Bounds on the spread of a π₁ hole in heptafulvene

Heptafulvene, C₈H₈, is the planar ring C(CH₂)–CH–CH–CH–CH–CH–CH, numbered 1 to 7 in that order, with C8 on C1. The ring atoms lie on a circle in the yz plane, with z pointing from its centre to C1 and numbers increasing from +z towards +y, and outside bonds are radial (120° angles within substituents). Its bonds, and their symmetric copies, are C1–C2 = 1.47, C2–C3 = 1.36, C3–C4 = 1.45, C4–C5 = 1.36, C1–C8 = 1.37 and C–H = 1.09 Å. Ĥ is the Coulomb Hamiltonian of 8 π electrons (48 more are frozen) in 8 orbitals: π₁² π₂² π₃² π₄² of Hartree–Fock (RHF) in cc-pVDZ, and the 4 virtual π combinations closest to the STO-3G space. Its rounded integrals define a finite-basis problem, not the continuum one. Energies are in eV, with totals counted from E(RHF) = −307.557 Eh. The Fock levels are π₁ −13.51 (17% on C1), π₂ −11.00 (25% on C1), π₃ −10.49 (26% each on C3 and C6), π₄ −7.00 (30% on C8), π₅ 4.41 (22% each on C2 and C7), π₆ 5.55 (34% on C8), π₇ 11.32 (27% each on C4 and C5) and π₈ 11.71 (34% on C1). Percentages are uncertified weights of orbitals on atoms and, below, of vectors in excitations i → a of the RHF determinant (only the largest are listed).

ψ is the lowest of 900 ¹A₁ states (in C₂v). An electron is suddenly removed from π₁. Bound the probability F(t) that the ion is left less than t above ψ, from k Lanczos steps on the normalized hole state. Their diagonal and off-diagonal elements a_k and b_k are fixed by its first 2k energy moments (ψ comes from an untimed, verified diagonalization). Bounds are rounded outwards. Widths are taken from the printed bounds; other table entries, intermediate steps and diagnostics use unrounded values.

The π₁ spin orbital has occupation 0.9773, and its hole spreads over 1182 ²B₁ states with mean a₁ = 13.905, against Koopmans' 13.51. The variance, b₁² = 2.690², is 28% π₂ π₃ → π₅, 18% π₂ π₄ → π₆ and 6.9% π₁ π₂ → π₆. By Cantelli, F(10) ≤ 2.690²/(2.690² + 3.905²) ≈ 0.322 and F(22) ≥ 8.095²/(2.690² + 8.095²) ≈ 0.900.

With a₂ = 21.870 and b₂ = 6.529, the orthonormal polynomials at t = 16 are p₁ = 2.095/2.690 = 0.7788 and p₂ = (−5.870×0.7788 − 2.690)/6.529 = −1.1122. So a line at 16 can hold at most 1/(1 + 0.7788² + 1.1122²) ≈ 0.352. It does so when the Lanczos matrix is extended to 3×3 with the diagonal element 16 − 6.529×0.7788/(−1.1122) ≈ 20.6, which gives the rounded weights 0.6282 at 12.3, 0.3517 at 16 and 0.0201 at 28.1. By the Chebyshev–Markov–Stieltjes inequalities, its weight below t, without and with that line, encloses the true one: F(16) is in [0.628, 0.980]. No gap is needed.

The chain goes on with (a, b) = (28.1, 8.1), (33.3, 11.8), …, and 32 steps take 42 ms. The table bounds F(t), and its last row the most that any cell of a fine partition of the energy axis can hold:
t | k = 1 | k = 2 | k = 4 | k = 8 | k = 16 | k = 32
10 | [0, 0.322] | [0, 0.124] | [0, 0.018] | [0, 0.004] | [0, 0.001] | [0, 0.001]
12 | [0, 0.666] | [0, 0.517] | [0, 0.311] | [0, 0.198] | [0, 0.087] | [0, 0.003]
13 | [0, 0.899] | [0, 0.897] | [0.057, 0.843] | [0.210, 0.799] | [0.389, 0.761] | [0.649, 0.712]
14 | [0.001, 1] | [0.136, 0.965] | [0.498, 0.878] | [0.594, 0.837] | [0.654, 0.803] | [0.706, 0.733]
15 | [0.141, 1] | [0.439, 0.974] | [0.653, 0.909] | [0.686, 0.878] | [0.722, 0.841] | [0.788, 0.806]
16 | [0.377, 1] | [0.628, 0.980] | [0.717, 0.944] | [0.732, 0.927] | [0.758, 0.896] | [0.798, 0.826]
18 | [0.698, 1] | [0.792, 0.991] | [0.800, 0.988] | [0.832, 0.979] | [0.864, 0.969] | [0.905, 0.954]
22 | [0.900, 1] | [0.901, 1] | [0.945, 0.996] | [0.955, 0.993] | [0.965, 0.989] | [0.971, 0.984]
any one line | ≤ 1 | ≤ 0.95 | ≤ 0.83 | ≤ 0.76 | ≤ 0.70 | ≤ 0.38

Diagonalization (uncertified) finds the main lines 0.34 at 12.37 (31% π₁ hole), 0.37 at 12.78 (33% π₁ hole), 0.090 at 14.35 (34% π₃ π₄ → π₅) and 0.079 at 16.96 (21% π₂ π₃ → π₅). The widest interval left, at t = 13, is 0.22 eV from the line at 12.78. At k = 32, the moments prove that no state of the ion holds half of the π₁ hole, so the orbital picture fails for it.

For each hole, the same bounds on F at a window's two ends bound the weight in it:
hole | occupation | a₁ | b₁ | k | heaviest Ritz line | window | weight in it
π₁ | 0.977 | 13.91 | 2.69 | 32 | 0.365 at 12.78 | 11 to 15 | [0.787, 0.805]
π₂ | 0.967 | 11.60 | 2.81 | 32 | 0.784 at 10.56 | 9 to 13 | [0.874, 0.891]
π₃ | 0.964 | 11.12 | 2.65 | 32 | 0.910 at 10.41 | 8 to 12 | [0.920, 0.921]
π₄ | 0.943 | 7.95 | 2.63 | 32 | 0.938 at 7.37 | 5 to 9 | [0.937, 0.938]